Second-order perturbation theory made rigorous: a lower bound on the ¹D° energy of Ca¹⁴⁺

In Ca¹⁴⁺, N = 6 electrons move around a fixed nucleus of charge Z = 20. In atomic units their nonrelativistic Hamiltonian is H = Σ h_i + Σ 1/r_ij, with h = −½∇² − Z/r and the second sum over the 15 pairs. We bound E, the lowest energy with total spin S = 0, orbital angular momentum L = 2 and odd parity, in the continuum and not just in a basis set. H conserves those and the z components of S and L, so we fix them all. States and levels of H always mean those of this sector. Working is shown rounded, but the final bounds have been verified in interval arithmetic from the exact integrals. Bounds on E are rounded outwards, and the windows between them come from the printed numbers. Some other working uses unrounded values, so its last digits may not match, and a number printed as zero may only be small.

Shells and pairs
The levels of h are −Z²/2n², which is −200 for the K shell (1s) and −50 for the L shell (2s and 2p). Call everything orthogonal to them external, or X. There h ≥ −Z²/18 = −22.2. The lowest occupation of the shells is K²L⁴, with a one-electron energy of −(3/2)Z² = −600. Its only ¹D° term comes from the configuration 1s² 2s 2p³. Call it Φ. Here are the hydrogenic pair states ψ, with the mean number of pairs that Φ has in each. The last column is the squared norm of the part of ψ/r₁₂ in which both electrons are external.
pair | number | ⟨r₁₂⟩ | ⟨1/r₁₂⟩ | both external
1s² ¹S | 1 | 0.1094 | 12.50 | 76.6
1s2s ¹S | 1/2 | 0.3085 | 4.636 | 14.5
1s2s ³S | 3/2 | 0.3131 | 3.759 | 0.395
1s2p ¹P° | 3/2 | 0.2554 | 5.197 | 7.55
1s2p ³P° | 9/2 | 0.2691 | 4.515 | 1.75
2s² ¹S | 0 | 0.4232 | 3.008 | –
2s2p ¹P° | 3/2 | 0.3363 | 3.828 | 5.13
2s2p ³P° | 3/2 | 0.4453 | 2.656 | 0.637
2p² ¹S | 0 | 0.3416 | 4.336 | –
2p² ³P | 3/2 | 0.3609 | 3.281 | 1.44
2p² ¹D | 3/2 | 0.3532 | 3.703 | 5.14
The pairs 2s² ¹S and 2p² ¹S have the same symmetry. The element between them is 0.09438 for r₁₂.

The upper bound
Summed over the pairs, the repulsion is 12.50 + (1/2)·4.636 + (3/2)·3.759 + (3/2)·5.197 + (9/2)·4.515 + (3/2)·3.828 + (3/2)·2.656 + (3/2)·3.281 + (3/2)·3.703 = 68.8, so the hydrogenic state has the energy −531.2. With Z − q in place of Z in its orbitals, it has −(3/2)(Z² − q²) + 3.439(Z − q). That is least at q = 1.15, and gives E ≤ −533.1. Hydrogenic orbitals with the separate charges 19.6 for 1s, 18.3 for 2s and 17.3 for 2p, made orthogonal in order of n, give E ≤ −534.5.

Floors under the other states
Bazley's inequality says that 1/r₁₂ ≥ Π(Π r₁₂ Π)⁻¹Π for any projector Π on pair states. For each pair we may choose Π according to where the other electrons are, since that commutes with everything that acts on the pair. Take Π to project on the KK, KL or LL pair states, whichever makes the number of K electrons 2. The resulting Hamiltonian conserves the occupation of the shells. With two K electrons, each pair within the K and L shells keeps a repulsion of 1/⟨r₁₂⟩. The exception is 2s² ¹S with 2p² ¹S, whose 2 × 2 matrix has to be inverted. That gives them 2.518 and 3.120, with −0.6957 between them. All other pairs keep nothing.

In K²L³X, the K and L electrons must have spin 1/2. Of such terms, 1s² 2s² 2p with 1s² 2p³ ²P° keeps the least repulsion, 9.143 + 3.241 + 3·3.194 + (1/2)·3.915 + (3/2)·3.716 + 2.518 + (1/2)·2.973 + (3/2)·2.246 = 36.9 in 1s² 2s² 2p, likewise 40.3 in 1s² 2p³, and −0.6 between them. The lower eigenvalue of that matrix is 36.8. In the same way, each other occupation that occurs in the sector has a floor under its energy.
occupation | one-electron energy ≥ | lowest term | repulsion kept | floor
K²L³X | −572.2 | 1s² 2s² 2p with 1s² 2p³ ²P° | 36.8 | −535.4
K²L²X² | −544.4 | 1s² 2s² with 1s² 2p² ¹S | 24.3 | −520.1
KL⁵ | −450.0 | – | 0 | −450.0
KL⁴X | −422.2 | – | 0 | −422.2
KL³X² | −394.4 | – | 0 | −394.4
L⁵X | −272.2 | – | 0 | −272.2
L⁴X² | −244.4 | – | 0 | −244.4
Of the remaining occupations that symmetry doesn't rule out, K²LX³ has the lowest floor, −501.1.
Φ itself keeps a repulsion of 54.4, for an energy of −545.6. So far, then, E ≥ −545.7.

Treating Φ exactly
We needn't give up any repulsion in Φ. Let μ = ⟨Φ|H|Φ⟩ = −531.2, and let R = (H − μ)Φ be the residual. Divide the states orthogonal to Φ into parts, such that H is at least the operator that equals μ + g_c on part c, and let w_c be the squared norm of R in that part. For a state aΦ + Σ χ_c, completing the square in each χ_c gives
⟨H − μ + x⟩ ≥ x|a|² + Σ [2 Re(a⟨χ_c|R⟩) + (x + g_c)|χ_c|²] ≥ [x − Σ w_c/(x + g_c)]|a|².
So E ≥ μ − x whenever every x + g_c is positive and x ≥ Σ w_c/(x + g_c). This is the Feshbach–Schur, or Löwdin, bound. Each gap g_c is a floor less μ.

Since Φ is an eigenstate of Σ h_i, R is just the part of (Σ 1/r_ij)Φ that is orthogonal to Φ. Its weight in KL³X² is (1/2)·14.5 + (3/2)·0.395 + (3/2)·7.55 + (9/2)·1.75 = 27.1. Its weight in K²L³X can be estimated from the spherical mean Y(r) of the potential that an outer electron feels from the others. The external part of Y times its orbital has a squared norm of ⟨Y²⟩ less the part within K and L, which is 393.0 − 345.1 = 47.9 for 2s and 453.9 − 408.8 = 45.0 for 2p. That adds up to 183 over the outer electrons, and with exchange and the other moves it is 154. Its whole squared norm is the variance σ² = 325, and the lowest gap is g = −4.2. Temple's inequality needs a gap g well above zero, and is of no use here. Our inequality with a single part needs x(x − 4.2) = 325, or x = 20.3. But not all of R lies at the lowest floor. With one part for each occupation, x = 15.3:
part | weight w | gap g | w/(x + g)
K²L³X | 154 | −4.2 | 13.8
K²L²X² | 18.5 | 11.1 | 0.7
KL⁵ | 10.5 | 81.2 | 0.1
KL⁴X | 36.6 | 109.0 | 0.3
KL³X² | 27.1 | 136.8 | 0.2
L⁵X | 2.50 | 259.0 | 0.0
L⁴X² | 76.6 | 286.8 | 0.3

Step 1
We can divide a part further by the hydrogenic shell n of its external electrons, counting the continuum as n = ∞. Beyond shell n, each has h ≥ −Z²/2(n + 1)². At each step we try separating the next shell wherever we can, as far as n = 4 for one external electron and n = 3 for two.

Fixing the angular momentum l of a lone external electron fixes the parity of the others and limits their L, which can rule out their lowest term. In each part of K²L³X that isn't yet divided by l, we try separating the l with the most weight among those that would raise the floor.

The Hamiltonian H′ behind the floors discards D = H − H′ ≥ 0, whose mean in Φ is Δ = 68.8 − 54.4 = 14.4. With P = |Φ⟩⟨Φ|, our bound amounts to dropping (1 − P)D(1 − P). If we drop (1 − τP)D(1 − τP) instead, R is multiplied by τ, and Φ loses (1 − τ)²Δ. Writing s = Σ w_c/(x + g_c), the condition becomes x ≥ (1 − τ)²Δ + τ²s, which at the best τ is x ≥ sΔ/(s + Δ).

Of the seven divisions that we try, we list the best two.
try | x falls by
separate n = 3 in K²L³X | 2.3
separate l = 1 in K²L³X | 0.6
use the discarded repulsion | 5.6
So we use the discarded repulsion. Then x = 9.7, with s = 29.8.

Step 2
Of the seven divisions that we try, we list the best three.
try | x falls by
separate n = 3 in K²L³X | 1.2
separate l = 1 in K²L³X | 0.3
separate n = 3 in K²L²X² | 0.0
So we separate n = 3 in K²L³X. Then x = 8.5, with:
part | weight w | gap g | w/(x + g)
K²L³X with n = 3 for X | 52.1 | −4.2 | 12.0
K²L³X with n ≥ 4 for X | 101 | 5.5 | 7.2

Step 3
The floors don't need any repulsion in Φ. So where Π would put a pair's electron back in the L shell to make K²L⁴, we can instead project on pairs with that electron in shell n = 3. The largest eigenvalue of r₁₂ is under 13.62/Z with a K partner and 16.81/Z with an L partner, so that shell's floor in K²L³X rises by 20(2/13.62 + 3/16.81) = 6.5. But Φ then keeps only its KK repulsion, so Δ grows to 59.6.

Of the eight divisions that we try, we list the best three.
try | x falls by
separate l = 1 in K²L³X with n = 3 for X | 0.3
separate n = 4 in K²L³X | 0.2
separate l = 1 in K²L³X with n ≥ 4 for X | 0.1
let the n = 3 electron of K²L³X feel the repulsion | −1.7
So we separate l = 1 in K²L³X with n = 3 for X, for which the lowest term is 1s² 2s 2p² ²D. Then x = 8.3, with:
part | weight w | gap g | w/(x + g)
K²L³X with l = 1 and n = 3 for X | 39.5 | −2.7 | 7.1
K²L³X with l ≠ 1 and n = 3 for X | 12.6 | −4.2 | 3.1

Step 4
Of the seven divisions that we try, we list the best three.
try | x falls by
separate n = 4 in K²L³X | 0.2
separate l = 1 in K²L³X with n ≥ 4 for X | 0.1
separate n = 3 in K²L²X² | 0.1
let the n = 3 electron of K²L³X feel the repulsion | −1.8
We keep a try only if it lowers x by at least 0.2, before rounding. Here none does, so we stop.

The proof
Take x = 8.3. The lowest gap of any state is −4.2, so every x + g_c is positive, and Σ w_c/(x + g_c) = 39.487/5.6125 + 12.586/4.0878 + 101.45/13.810 + 18.523/19.408 + 10.536/89.529 + 36.558/117.31 + 27.084/145.08 + 2.5001/267.31 + 76.633/295.08 = 19.30. With Δ = 14.39, that makes sΔ/(s + Δ) = 8.24 ≤ x. So E ≥ μ − 8.3, with μ ≥ −531.3.

Result
−539.6 ≤ E ≤ −534.5. The window of 5.1 is 7.4% of the hydrogenic state's repulsion, where Bazley's inequality alone left 11.2.